Raising a lower bound with cutting planes, one fixed square at a time: 4 electrons in 4 orbitals of the singlet [N]C#N

The singlet CN₂ (SMILES [N]C#N, with its heavy atoms numbered from the left). It lies along z. Bond lengths in Å: N1–C, C–N3 1.21. We keep 4 electrons in 4 localized RHF/def2-SVP orbitals, and freeze the other 16. Filled in the mean field: 1 = πx(N1–C), 2 = πx(C–N3). Empty: 3 = πy*(N1–C), 4 = πx*(N1–C–N3).

Let a_p and b_p remove an up and a down electron from orbital p, and E_pq = a_p†a_q + b_p†b_q. Then H = Σ h_pq E_pq + ½ Σ (pq|rs) (E_pq E_rs − δ_qr E_ps) is defined by these rounded integrals, with h_pq = h_qp and (pq|rs) = (qp|rs) = (rs|pq). Any others are set to zero. That can drop small repulsion integrals, apart from their mean field, which we add to h. With that and the rounding, this H is only a model of the active space. Energies are in millihartree.
h11 = −1672, h22 = −1672, h33 = −1480, h44 = −1285, h12 = −87, h14 = 30, h24 = 30
(11|11) = 601, (11|22) = 270, (11|33) = 556, (11|44) = 445, (22|22) = 601, (22|33) = 281, (22|44) = 445, (33|33) = 635, (33|44) = 436, (44|44) = 523
(12|12) = 11, (13|13) = 23, (14|14) = 100, (23|23) = 3, (24|24) = 100, (34|34) = 13
(11|12) = −2, (11|14) = 94, (11|24) = −74, (22|12) = −2, (22|14) = −74, (22|24) = 94, (33|12) = −2, (33|14) = 88, (33|24) = −67, (44|12) = 21, (44|14) = −39, (44|24) = −39
(12|14) = −23, (12|24) = −23, (13|34) = 11, (23|34) = −5

E₀ is the lowest energy of this finite-basis H for 4 electrons with total spin 0. ⟨H⟩ is linear in the moments γ_pq = ⟨E_pq⟩ and Γ(pq|rs) = ⟨E_pq E_rs⟩ − δ_qr γ_ps, the spin-free one- and two-electron reduced density matrices (RDMs). As H is real, we can take the state to be real, with γ_pq = γ_qp and Γ(pq|rs) = Γ(rs|pq) = Γ(qp|sr). Minimizing ⟨H⟩ over all values of the moments that meet a chosen set of necessary conditions is a semidefinite program, and gives a lower bound (the variational 2-RDM method, or bootstrap).

Our operators are the excitations E_pq, the triplet excitations M_pq = √6 b_p†a_q, the singlet pairs S_pq = b_q a_p + b_p a_q, the triplet pairs T_pq = √6 a_q a_p, the hole pairs S† and T†, and c_p = √2 a_p and c†. The square roots only clear fractions. Averaging a state over all directions of its spin leaves γ and Γ unchanged, so we always do so, for trial states too. Then γ and Γ determine the averages of our operators' products. Normal ordering gives
⟨S_pq†S_rs⟩ = Γ(pr|qs) + Γ(ps|qr)
For holes, add 2δ_pq w_rs + 2δ_rs w_pq − δ_ps w_rq − δ_rq w_ps to each Γ(pq|rs), where w = δ − γ.

The N-representability conditions that we impose are:
- Sum rules, two for the number of electrons and one for the total spin: Σ γ_pp = 4, Σ_r Γ(pq|rr) = 3γ_pq and Σ_r Γ(pr|rq) = 0.
- Box bounds: 0 ≤ γ_pp ≤ 2, 0 ≤ Γ(pp|qq) ≤ 4, and any other γ is within ±1 and Γ within ±2.
- ⟨A†A⟩ ≥ 0 for each single operator A above.
- The square O†O has ⟨O†O⟩ ≥ 0 for every real combination O of the operators in a chosen basis, so that their moment matrix ⟨A†B⟩ is positive semidefinite. It has a block for each type of operator, and the constant 1 counts as type E. Complete blocks give the P (S, T), Q (S†, T†) and G (E, M) conditions.

This H is small enough to diagonalize, so we do that first. To make a trial state, we take the main kets of the exact lowest state, and optimize and round their amplitudes. This trial state, which we don't normalize, gives an upper bound. In its kets, pq creates the singlet pair a_p†b_q† + a_q†b_p†, and pp creates a_p†b_p†.
ψ = 100|11 22⟩ − 8|11 44⟩ − 8|22 44⟩ − 4|22 33⟩ − |11 24⟩ − |12 44⟩ − |14 22⟩
Its energy is U ≈ −4445.513, and its correlation energy, counted from its first ket, is 17.5. The orbitals hold 1.98, 1.99, 0.00 and 0.03 electrons. By the gap we mean U minus the lower bound, and by a gain or loss a rise or fall of the lower bound. We also solve with complete blocks beforehand, and use that bound and E₀ to judge our progress and decide when to stop.

We start with these operators in the basis:
Complete blocks: E, M, S, T†
The bound is then −4452.12.

Instead of enlarging the basis, we now add cutting planes: single conditions ⟨O†O⟩ ≥ 0, in which O has up to 4 terms with fixed coefficients. The most violated cut on a few operators is the lowest eigenvector of their moment matrix at the minimizer. We also try 1 − θ times that matrix plus θ times the trial state's, which favours an O that nearly annihilates ψ. The eigenvectors are scaled and rounded to integers.

If the square averages to −v at the minimizer and to s in ψ, then moving the minimizer a fraction v/(v + s) of the way to ψ satisfies the cut. So its gain has the ceiling gap × v/(v + s). At each step we search all the operators, in the basis or not, for small sets that give a violated cut, and shortlist up to ten by cheap estimates that use ψ. We make their cuts for θ = 0, 0.5, 0.8 and 0.95, and discard any that the minimizer satisfies. We try the rest by solving again, and keep the best. Those that we show or work through are picked afterwards: the winner, and a random sample that favours cuts from the same set. Choices are made before rounding, and ties or very near ties are broken arbitrarily. Gains, losses and computed bounds follow from the rounded gaps, so a very small gain or loss shows as zero. Moments, matrix entries, weights and other diagnostics are each rounded from unrounded values, so they can disagree in the last digits, or show as zero when small. Numbers are computed in floating point unless they are called proved. Proved bounds are rounded outwards, and the windows between them come from the printed numbers, as do percentages. By the minimizer we mean the optimal moments, taken near their analytic centre if they aren't unique.

The dual solution is a certificate: it writes ⟨H⟩ as the bound plus nonnegative terms, such as weighted squares. A term's slack is its value in ψ, so the slacks add up to the gap and show where the bound, or ψ, falls short. In a tight certificate, an operator's square can therefore have a large weight only if the operator nearly annihilates ψ. A certificate's split into squares isn't unique, so squares that we quote in different places can come from different splits.

Step 1. The gap is 6.61. We try 19 cuts, and show 8.
Slack in each block or other part of the certificate, leaving out any that rounds to zero: E 4.7, M 0.5, S 1.3, T† 0.1.
The minimizer has Γ(22|22) = 1.95 (1.99 in ψ) and Γ(11|11) = 1.95 (1.98 in ψ). For A = S11†, B = S22† and C = S44†,
⟨A†A⟩ = 4 − 4γ11 + 2Γ(11|11) = 0.024
⟨A†B⟩ = 2Γ(12|12) = −0.006, ⟨B†B⟩ = 4 − 4γ22 + 2Γ(22|22) = 0.0105
⟨A†C⟩ = 2Γ(14|14) = −0.443, ⟨B†C⟩ = 2Γ(24|24) = −0.434, ⟨C†C⟩ = 4 − 4γ44 + 2Γ(44|44) = 3.89
In ψ, these entries are 0.0315; 0.0252, 0.0252; −0.315, −0.3153, 3.95.
θ | O | ⟨O†O⟩ | in ψ | ceiling | gain
0 | 4A + 4B + C | −2.8 | 0.62 | 5.4 | 2.30
0.5 | 5B + 4A + C | −3.6 | 0.42 | 5.9 | 2.85
0.8 | 7B + 5A + C | −5.9 | 0.17 | 6.4 | 3.06
0.95 | 9B + 3A + C | −5.8 | 0.07 | 6.5 | 3.36
0.95 | 24 S11† + 2 S44† + S33† | −21 | 0.2 | 6.5 | 0.82
0.8 | 11 S11† + S44† | −3.0 | 0.83 | 5.2 | 0.32
0.95 | 13 S24† + 2 S22† | −0.067 | 0.0035 | 6.3 | 0.01
0.95 | 12 S22† + S44† | −5.0 | 0.01 | 6.6 | 1.47
We keep the square of 9 S22† + 3 S11† + S44†. To see why S22† and S44† go together, note that S22†|11 44⟩ = S44†|11 22⟩. These kets have amplitudes −8 and 100 in ψ, so they cancel in S22† + 0.08 S44†. Its square averages to 0.00004 in ψ, against 0.025 for S22† alone.

Step 2. The gap is 3.25. We try 12 cuts, and show 6.
Terms with most slack, taking at most one from each block: the square of E22 − 0.92 E14 + 0.76 E44 − 2.12 + … with weight 111 has 1.5; the square of S44 + 0.71 S33 + 0.16 S11 + 0.08 S22 + … with weight 56 has 0.8; the square of M14 + 0.8 M12 + 0.8 M21 + 0.64 M24 + … with weight 28 has 0.35.
The minimizer has Γ(22|24) = −0.035 (−0.020 in ψ; coefficient 188 in ⟨H⟩) and Γ(22|22) = 1.961 (1.987 in ψ). For A = S24†, B = S22† and C = S44†,
⟨A†A⟩ = 2 − γ22 − γ44 + Γ(22|44) + Γ(24|42) = 0.003
⟨A†B⟩ = −2γ24 + 2Γ(22|24) = −0.0225, ⟨B†B⟩ = 4 − 4γ22 + 2Γ(22|22) = 0.041
⟨A†C⟩ = −2γ24 + 2Γ(24|44) = 0.055, ⟨B†C⟩ = 2Γ(24|24) = −0.374, ⟨C†C⟩ = 4 − 4γ44 + 2Γ(44|44) = 3.92
In ψ, these entries are 0.0004; −0.00315, 0.0252; 0.0394, −0.3153, 3.95.
θ | O | ⟨O†O⟩ | in ψ | ceiling | gain
0 | 11A + 10B + C | −2.8 | 0.39 | 2.85 | 0.79
0.5 | 13A + 12B + C | −4.2 | 0.12 | 3.2 | 0.97
0.8 | 14A + 13B + C | −4.9 | 0.05 | 3.2 | 0.99
0.95 | 16A + 14B + C | −6.1 | 0.01 | 3.2 | 1.01
0.5 | 31 S11† + 3 S44† + 2 S33† | −7.6 | 3.8 | 2.17 | 0.09
0.5 | 2 S24† + S14† | −0.0031 | 0.0067 | 1.03 | 0.01
We keep the square of 16 S24† + 14 S22† + S44†. Since S22† puts an electron into the nearly full πx(C–N3), it nearly annihilates ψ, and its square averages to only 0.025 there.

Step 3. The gap is 2.237. We try 11 cuts, and show 5.
The minimizer has γ44 = 0.035 (0.026 in ψ) and Γ(22|44) = 0.019 (0.026 in ψ). For A = S24† and B = S12†,
⟨A†A⟩ = 2 − γ22 − γ44 + Γ(22|44) + Γ(24|42) = 0.0008
⟨A†B⟩ = −γ14 + Γ(12|24) + Γ(14|22) = 0.0086, ⟨B†B⟩ = 2 − γ11 − γ22 + Γ(11|22) + Γ(12|21) = 0.017
In ψ, these entries are 0.0004; 0.0004, 0.0004.
θ | O | ⟨O†O⟩ | in ψ | ceiling | gain
0 | 2A − B | −0.014 | 0.0004 | 2.17 | 0.161
0.95 | 3A − 2B | −0.028 | 0.0004 | 2.21 | 0.099
0.8 | 8 S22† + 4 S11† + S44† | −0.23 | 0.11 | 1.51 | 0.127
0.5 | 32 S11† + 3 S44† + 2 S33† | −16 | 3.2 | 1.86 | 0.447
0.8 | 6 S24† + S22† | −0.034 | 0.0016 | 2.14 | 0.030
We keep the square of 32 S11† + 3 S44† + 2 S33†. Note that S11†|22 44⟩ = S44†|11 22⟩. These kets have amplitudes −8 and 100 in ψ, so they cancel in S11† + 0.08 S44†. Its square averages to 0.0063 in ψ, against 0.032 for S11† alone.

Step 4. The gap is 1.790. We try 11 cuts, and show 4.
Terms with most slack: the square of E14 − 0.78 E22 − 0.62 E44 + 1.85 + … with weight 117 has 0.81; the square of S44 + 0.12 S33 + 0.09 S11 + 0.09 S22 + … with weight 121 has 0.25; the square of M21 + 0.8 M24 + 0.6 M12 + 0.51 M14 + … with weight 19 has 0.21.
The minimizer has γ44 = 0.034 (0.026 in ψ) and Γ(11|22) = 3.918 (3.942 in ψ). For A = S24† and B = S12†,
⟨A†A⟩ = 2 − γ22 − γ44 + Γ(22|44) + Γ(24|42) = 0.0003
⟨A†B⟩ = −γ14 + Γ(12|24) + Γ(14|22) = 0.00848, ⟨B†B⟩ = 2 − γ11 − γ22 + Γ(11|22) + Γ(12|21) = 0.0112
In ψ, these entries are 0.0004; 0.0004, 0.0004.
θ | O | ⟨O†O⟩ | in ψ | ceiling | gain
0 | 2A − B | −0.022 | 0.0004 | 1.76 | 0.179
0.95 | 3A − 2B | −0.054 | 0.0004 | 1.78 | 0.168
0.5 | 4 S24† + S14† | −0.0069 | 0.013 | 0.62 | 0.003
0.8 | 7 S24† + S22† | −0.031 | 0.0004 | 1.77 | 0.011
We keep the square of 2 S24† − S12†. Since S12† puts an electron into the nearly full πx(C–N3), it nearly annihilates ψ, and its square averages to only 0.0004 there.

Step 5. The gap is 1.611. We try 8 cuts, and show 6.
Slack by part: E 0.65, M 0.34, S 0.29, cuts 0.24, T† 0.09.
The minimizer has Γ(11|11) = 1.972 (1.983 in ψ) and Γ(13|13) = −0.15 (−0.08 in ψ; coefficient 23 in ⟨H⟩). For A = S11†, B = S24†, C = S44† and D = S33†,
⟨A†A⟩ = 4 − 4γ11 + 2Γ(11|11) = 0.0497
⟨A†B⟩ = 2Γ(12|14) = −0.0003, ⟨B†B⟩ = 2 − γ22 − γ44 + Γ(22|44) + Γ(24|42) = 0.0030
⟨A†C⟩ = 2Γ(14|14) = −0.334, ⟨B†C⟩ = −2γ24 + 2Γ(24|44) = 0.069, ⟨C†C⟩ = 4 − 4γ44 + 2Γ(44|44) = 3.93
⟨A†D⟩ = 2Γ(13|13) = −0.299, ⟨B†D⟩ = 2Γ(23|43) = 0.0026, ⟨C†D⟩ = 2Γ(34|34) = 0.02, ⟨D†D⟩ = 4 − 4γ33 + 2Γ(33|33) = 3.95
In ψ, these entries are 0.03153; −0.00315, 0.0004; −0.3153, 0.0394, 3.947; −0.1576, 0, 0.013, 3.99.
θ | O | ⟨O†O⟩ | in ψ | ceiling | gain
0 | 28A − 22B + 3C + 2D | −6.7 | 4.6 | 0.96 | 0.091
0.5 | 20A − 20B + 2C + D | −3.2 | 0.44 | 1.42 | 0.048
0.8 | 25B − 21A − 2C − D | −3.8 | 0.25 | 1.51 | 0.037
0.95 | 40B − 24A − 2C − D | −3.9 | 0.54 | 1.42 | 0.011
0 | 40 S11† + 3 S33† + 3 S44† | −1.0 | 8.6 | 0.168 | 0.006
0 | 7 S24† − 3 S12† + S22† | −0.035 | 0.0063 | 1.37 | 0.027
We keep the square of 28 S11† − 22 S24† + 3 S44† + 2 S33†.

Step 6. The gap is 1.520. We try 8 cuts, and show 6.
The minimizer has Γ(22|22) = 1.972 (1.987 in ψ) and Γ(11|11) = 1.973 (1.983 in ψ). For A = S11†, B = S22†, C = S44† and D = S33†,
⟨A†A⟩ = 4 − 4γ11 + 2Γ(11|11) = 0.04844
⟨A†B⟩ = 2Γ(12|12) = 0.02632, ⟨B†B⟩ = 4 − 4γ22 + 2Γ(22|22) = 0.03191
⟨A†C⟩ = 2Γ(14|14) = −0.3348, ⟨B†C⟩ = 2Γ(24|24) = −0.35385, ⟨C†C⟩ = 4 − 4γ44 + 2Γ(44|44) = 3.936
⟨A†D⟩ = 2Γ(13|13) = −0.288, ⟨B†D⟩ = 2Γ(23|23) = 0.013, ⟨C†D⟩ = 2Γ(34|34) = 0.023, ⟨D†D⟩ = 4 − 4γ33 + 2Γ(33|33) = 3.96
In ψ, these entries are 0.03153; 0.02522, 0.025222; −0.31527, −0.31527, 3.9472; −0.1576, 0, 0.0126, 3.994.
θ | O | ⟨O†O⟩ | in ψ | ceiling | gain
0 | 30A + 26B + 5C + 2D | −4.7 | 4.2 | 0.80 | 0.017
0.5 | 27B + 21A + 4C + D | −2.5 | 0.46 | 1.28 | 0.017
0.8 | 38B + 22A + 5C + D | −3.7 | 0.55 | 1.32 | 0.020
0.95 | 40B + 9A + 4C | −0.43 | 0.64 | 0.61 | 0.001
0 | 40 S11† + 3 S33† + 3 S44† | −0.49 | 8.6 | 0.082 | 0.001
0.8 | 25 S22† + 4 S14† + 2 S44† | −0.27 | 0.082 | 1.17 | 0.000
We keep the square of 38 S22† + 22 S11† + 5 S44† + S33†.

Step 7. The gap is 1.500. We try 12 cuts, and show 4.
The minimizer has Γ(22|24) = −0.033 (−0.020 in ψ; coefficient 188 in ⟨H⟩) and γ44 = 0.031 (0.026 in ψ). For A = S24†, B = S14† and C = S22†,
⟨A†A⟩ = 2 − γ22 − γ44 + Γ(22|44) + Γ(24|42) = 0.00320
⟨A†B⟩ = −γ12 + Γ(12|44) + Γ(14|42) = −0.00264, ⟨B†B⟩ = 2 − γ11 − γ44 + Γ(11|44) + Γ(14|41) = 0.0068
⟨A†C⟩ = −2γ24 + 2Γ(22|24) = −0.0070, ⟨B†C⟩ = 2Γ(12|42) = −0.00916, ⟨C†C⟩ = 4 − 4γ22 + 2Γ(22|22) = 0.032
In ψ, these entries are 0.000394; 0.00039, 0.00355; −0.00315, −0.00315, 0.0252.
θ | O | ⟨O†O⟩ | in ψ | ceiling | gain
0 | 3A + 2B + C | −0.022 | 0.016 | 0.87 | 0.032
0.8 | 10A + 3B + 2C | −0.039 | 0.032 | 0.82 | 0.007
0.5 | 13 S22† + 7 S14† + 7 S24† + S44† | −1.1 | 0.20 | 1.27 | 0.025
0 | 11 S22† + 6 S14† + S44† | −0.45 | 0.25 | 0.96 | 0.006
We keep the square of 3 S24† + 2 S14† + S22†.

Step 8. The gap is 1.468. We try 5 cuts, and show 4.
The minimizer has Γ(22|22) = 1.973 (1.987 in ψ) and Γ(13|13) = −0.15 (−0.08 in ψ; coefficient 23 in ⟨H⟩). For A = S11†, B = S22†, C = S24† and D = S33†,
⟨A†A⟩ = 4 − 4γ11 + 2Γ(11|11) = 0.04904
⟨A†B⟩ = 2Γ(12|12) = 0.0258, ⟨B†B⟩ = 4 − 4γ22 + 2Γ(22|22) = 0.0326
⟨A†C⟩ = 2Γ(12|14) = −0.00417, ⟨B†C⟩ = −2γ24 + 2Γ(22|24) = −0.00638, ⟨C†C⟩ = 2 − γ22 − γ44 + Γ(22|44) + Γ(24|42) = 0.0027
⟨A†D⟩ = 2Γ(13|13) = −0.2905, ⟨B†D⟩ = 2Γ(23|23) = 0.0687, ⟨C†D⟩ = 2Γ(23|43) = 0.000, ⟨D†D⟩ = 4 − 4γ33 + 2Γ(33|33) = 3.96
In ψ, these entries are 0.0315; 0.0252, 0.0252; −0.00315, −0.00315, 0.0004; −0.1576, 0, 0, 3.99.
θ | O | ⟨O†O⟩ | in ψ | ceiling | gain
0 | 11A − 11B − 6C + D | −0.50 | 1.3 | 0.41 | 0.017
0.5 | 18C + 16B − 14A − D | −0.67 | 0.82 | 0.66 | 0.014
0 | 11 S11† − 10 S22† + S33† | −0.29 | 1.3 | 0.268 | 0.006
0 | 40 S11† + 3 S33† + 3 S44† | −0.52 | 8.6 | 0.084 | 0.002
We keep the square of 11 S11† − 11 S22† − 6 S24† + S33†.

Step 9. The gap is 1.451. We try 6 cuts, and show 5.
The minimizer has Γ(22|24) = −0.032 (−0.020 in ψ; coefficient 188 in ⟨H⟩) and γ44 = 0.031 (0.026 in ψ). For A = S24†, B = S12† and C = S22†,
⟨A†A⟩ = 2 − γ22 − γ44 + Γ(22|44) + Γ(24|42) = 0.002479
⟨A†B⟩ = −γ14 + Γ(12|24) + Γ(14|22) = 0.004791, ⟨B†B⟩ = 2 − γ11 − γ22 + Γ(11|22) + Γ(12|21) = 0.00925
⟨A†C⟩ = −2γ24 + 2Γ(22|24) = −0.007274, ⟨B†C⟩ = −2γ12 + 2Γ(12|22) = −0.00385, ⟨C†C⟩ = 4 − 4γ22 + 2Γ(22|22) = 0.0337
In ψ, these entries are 0.000394; 0.000394, 0.000394; −0.00315, −0.00315, 0.0252.
θ | O | ⟨O†O⟩ | in ψ | ceiling | gain
0 | 5A − 2B + C | −0.020 | 0.010 | 0.97 | 0.022
0.5 | 7A − 3B + C | −0.042 | 0.0063 | 1.26 | 0.039
0.8 | 10A − 4B + C | −0.068 | 0.0016 | 1.42 | 0.037
0.95 | 12A − 5B + C | −0.089 | 0.0004 | 1.44 | 0.034
0 | 40 S11† + 9 S12† + 3 S33† + 3 S44† | −1.0 | 8.5 | 0.153 | 0.003
We keep the square of 7 S24† − 3 S12† + S22†.

With 9 cuts, the bound is −4446.925 and the gap is 1.412. We stop here, because our limited search finds no candidate that gains much, though a wider one might. These are the cuts' weights in the final certificate, and what each is now worth:
step | gain when added | weight now | loss if removed now
1 | 3.36 | 0 | 0.000
2 | 1.01 | 0.29 | 0.765
3 | 0.447 | 0.025 | 0.040
4 | 0.179 | 0 | 0.000
5 | 0.091 | 0.013 | 0.019
6 | 0.020 | 0.037 | 0.082
7 | 0.032 | 1.9 | 0.016
8 | 0.017 | 0.085 | 0.041
9 | 0.039 | 1.4 | 0.039
Putting the cuts' terms into the basis instead (7 more operators), so that the solver can choose the coefficients, leaves a gap of 1.173.

For comparison, we can always take the most violated cut that we find, with θ = 0. To offset the factors √6, we divide the violations in blocks M, T and T† by 3 before comparing them. That gives these cuts and gaps: 4 S11† + 4 S22† + S44† → 4.31; 11 S22† + 10 S11† + 2 S44† + S33† → 3.62; 8 S22† + 5 S24† + 3 S11† + S44† → 2.244; 11 S11† − 6 S24† + S33† + S44† → 2.066; 4 S24† + 2 S22† − S11† − S12† → 1.795; 12 S22† + 6 S14† + S44† → 1.770; 32 S11† + 25 S22† + 5 S44† + 2 S33† → 1.714; 13 S22† + 12 S24† + 6 S14† + S44† → 1.622; 40 S24† − 15 S12† + 13 S14† − S44† → 1.576. After as many cuts, the search above had 1.412.

Completing every block, which gives all of P, Q and G, would leave a gap of 1.173. Adding the T1 and T2 conditions as well, ⟨O†O + OO†⟩ ≥ 0 for every cubic O, would leave 0.137.

The sum-of-squares certificate for the conditions that we chose, rounded to rational numbers and verified in exact arithmetic, proves E₀ ≥ −4446.926.

With the trial state, we have proved −4446.926 ≤ E₀ ≤ −4445.512, a window of 1.414, or 8.1% of ψ's correlation energy. Our earlier diagonalization gave E₀ ≈ −4445.650, so the lower bound is off by 1.276 and the upper by 0.138.